Consistent marginals for the spin-½ Heisenberg chain with a field along x and a three-spin term

Each site n ∈ ℤ has a spin Sₙ of length ½ (ħ = 1), and

H = Σₙ [Sₙ·Sₙ₊₁ − 1.5 Sˣₙ + 2 (SˣₙSᶻₙ₊₁Sˣₙ₊₂ + SʸₙSᶻₙ₊₁Sʸₙ₊₂)].

Bound the ground-state energy per site, e, by requiring a cluster's density matrix to look translation invariant.

Gaps and percentages come from the printed, rounded numbers, unless stated otherwise.

On S₁S₂S₃, sharing each term equally among its copies gives

K = (1/2) (S₁·S₂ + S₂·S₃) − (1/2) (Sˣ₁ + Sˣ₂ + Sˣ₃) + 2 (Sˣ₁Sᶻ₂Sˣ₃ + Sʸ₁Sᶻ₂Sʸ₃),

whose translates add up to H. The lowest of the 8 levels of K is −0.9320. So e ≥ −0.932 (bounds are verified and rounded outwards). Averaged over translations, the true state has the same reduced density matrix (marginal) on S₁S₂ and S₂S₃, and minimizing ⟨K⟩ under that condition raises the bound to −0.813. To see what matters, each row below requires one more operator to have the same mean on all its copies in the cluster. Each was picked for its gain and simplicity, from up to 13 tried at that step.

operator | copies' means in the previous optimal density matrix | e ≥ | part of the full gain so far
Sˣₙ | 0.35, −0.06, 0.35 | −0.851 | 68%
SᶻₙSˣₙ₊₁ | 0.02, −0.11 | −0.814 | 99%

The multipliers of these conditions add terms that cancel between translates. Rounded, they give the certificate

K′ = 0.5 S₁·S₂ + 0.5 S₂·S₃ − 0.3 Sˣ₁ − 0.7 Sˣ₂ − 0.5 Sˣ₃ + 2 (Sˣ₁Sᶻ₂Sˣ₃ + Sʸ₁Sᶻ₂Sʸ₃) + 0.5 Sᶻ₁Sˣ₂ − 0.5 Sᶻ₂Sˣ₃.

The lowest of the 8 levels of K′ is −0.8146. So e ≥ −0.815. The last row's −0.814 uses the multipliers before rounding, and the full −0.813 uses all the conditions, in separate certificates.

On S₁…S₄, equal shares give −0.7532, and equal marginals on S₁S₂S₃ and S₂S₃S₄ give −0.7007.

operator | copies' means in the previous optimal density matrix | e ≥ | part of the full gain so far | lost if only this row is dropped (from unrounded values)
Sˣₙ | 0.28, 0.20, 0.20, 0.28 | −0.7471 | 12% | 98%
SᶻₙSˣₙ₊₁ | 0.17, −0.11, −0.12 | −0.7057 | 90% | 9%
SˣₙSᶻₙ₊₁ | −0.074, −0.048, −0.011 | −0.7007 | 100% | 9%

Rounded, the multipliers of these conditions give

K″ = 0.34 S₁·S₂ + 0.32 S₂·S₃ + 0.34 S₃·S₄ − 0.18 Sˣ₁ − 0.57 Sˣ₂ − 0.57 Sˣ₃ − 0.18 Sˣ₄ + Sˣ₁Sᶻ₂Sˣ₃ + Sʸ₁Sᶻ₂Sʸ₃ + Sˣ₂Sᶻ₃Sˣ₄ + Sʸ₂Sᶻ₃Sʸ₄ + 0.22 Sᶻ₁Sˣ₂ − 0.22 Sᶻ₃Sˣ₄ − 0.22 Sˣ₁Sᶻ₂ + 0.22 Sˣ₃Sᶻ₄.

The lowest of the 16 levels of K″ is −0.700703. So e ≥ −0.7008. The last row's −0.7007 uses the multipliers before rounding, in a separate certificate.

Matrix-product states of bond dimension χ give e ≤ −0.634 (χ = 2), −0.642 (χ = 4), −0.644 (χ = 8) and −0.645 (χ = 16 to 32). The best product state found has −0.5823, so the correlation energy is about 0.0627. The table's three lower bounds impose no condition, equal means for the terms of H, and equal marginals. The gap from the third to −0.645 is given relative to the correlation energy.

cluster | states | no condition | terms of H | marginals | gap | time
S₁S₂S₃ | 8 | −0.932 | −0.851 | −0.813 | 268% | 0.02 s
S₁…S₄ | 16 | −0.7532 | −0.737 | −0.7007 | 89% | 0.03 s
S₁…S₅ | 32 | −0.759 | −0.699 | −0.666 | 33% | 0.04 s
S₁…S₆ | 64 | −0.708 | −0.675 | −0.658 | 21% | 0.2 s
S₁…S₇ | 128 | −0.720 | −0.670 | −0.657 | 19% | 4 s

Hence −0.657 ≤ e ≤ −0.645. The lower bound comes from the marginals on S₁…S₇, by a separate certificate that is not printed. On S₁…S₇, operators outside H close 52% of the gap left at −0.670.

uncertified mean | optimum on 3 spins | on 7 | trial state
Sₙ·Sₙ₊₁ | −0.416 | −0.265 | −0.207
Sˣₙ | 0.084 | 0.197 | 0.228
SˣₙSᶻₙ₊₁Sˣₙ₊₂ + SʸₙSᶻₙ₊₁Sʸₙ₊₂ | −0.136 | −0.048 | −0.048
SᶻₙSˣₙ₊₁ | −0.034 | −0.045 | −0.047

The optimum has entropy under 0.01 bits on S₁S₂S₃ but 0.92 on S₁S₂, a drop that no translation-invariant state can have. On S₁…S₇ the drop is 0.64 bits.

With coefficient g on O = SˣₙSᶻₙ₊₁Sˣₙ₊₂ + SʸₙSᶻₙ₊₁Sʸₙ₊₂, equal marginals within S₁…S₆ and freshly optimized trial states with χ ≤ 16 give:

g | e ≥ | e ≤ | product state | gap | ⟨O⟩ at the optimum | in the trial state
0.5 | −0.609 | −0.597 | −0.535 | 19% | −0.014 | −0.014
1 | −0.619 | −0.607 | −0.546 | 20% | −0.027 | −0.027
2 | −0.658 | −0.645 | −0.5823 | 21% | −0.048 | −0.048
3 | −0.721 | −0.702 | −0.629 | 26% | −0.093 | −0.070
4 | −0.851 | −0.799 | −0.681 | 44% | −0.144 | −0.118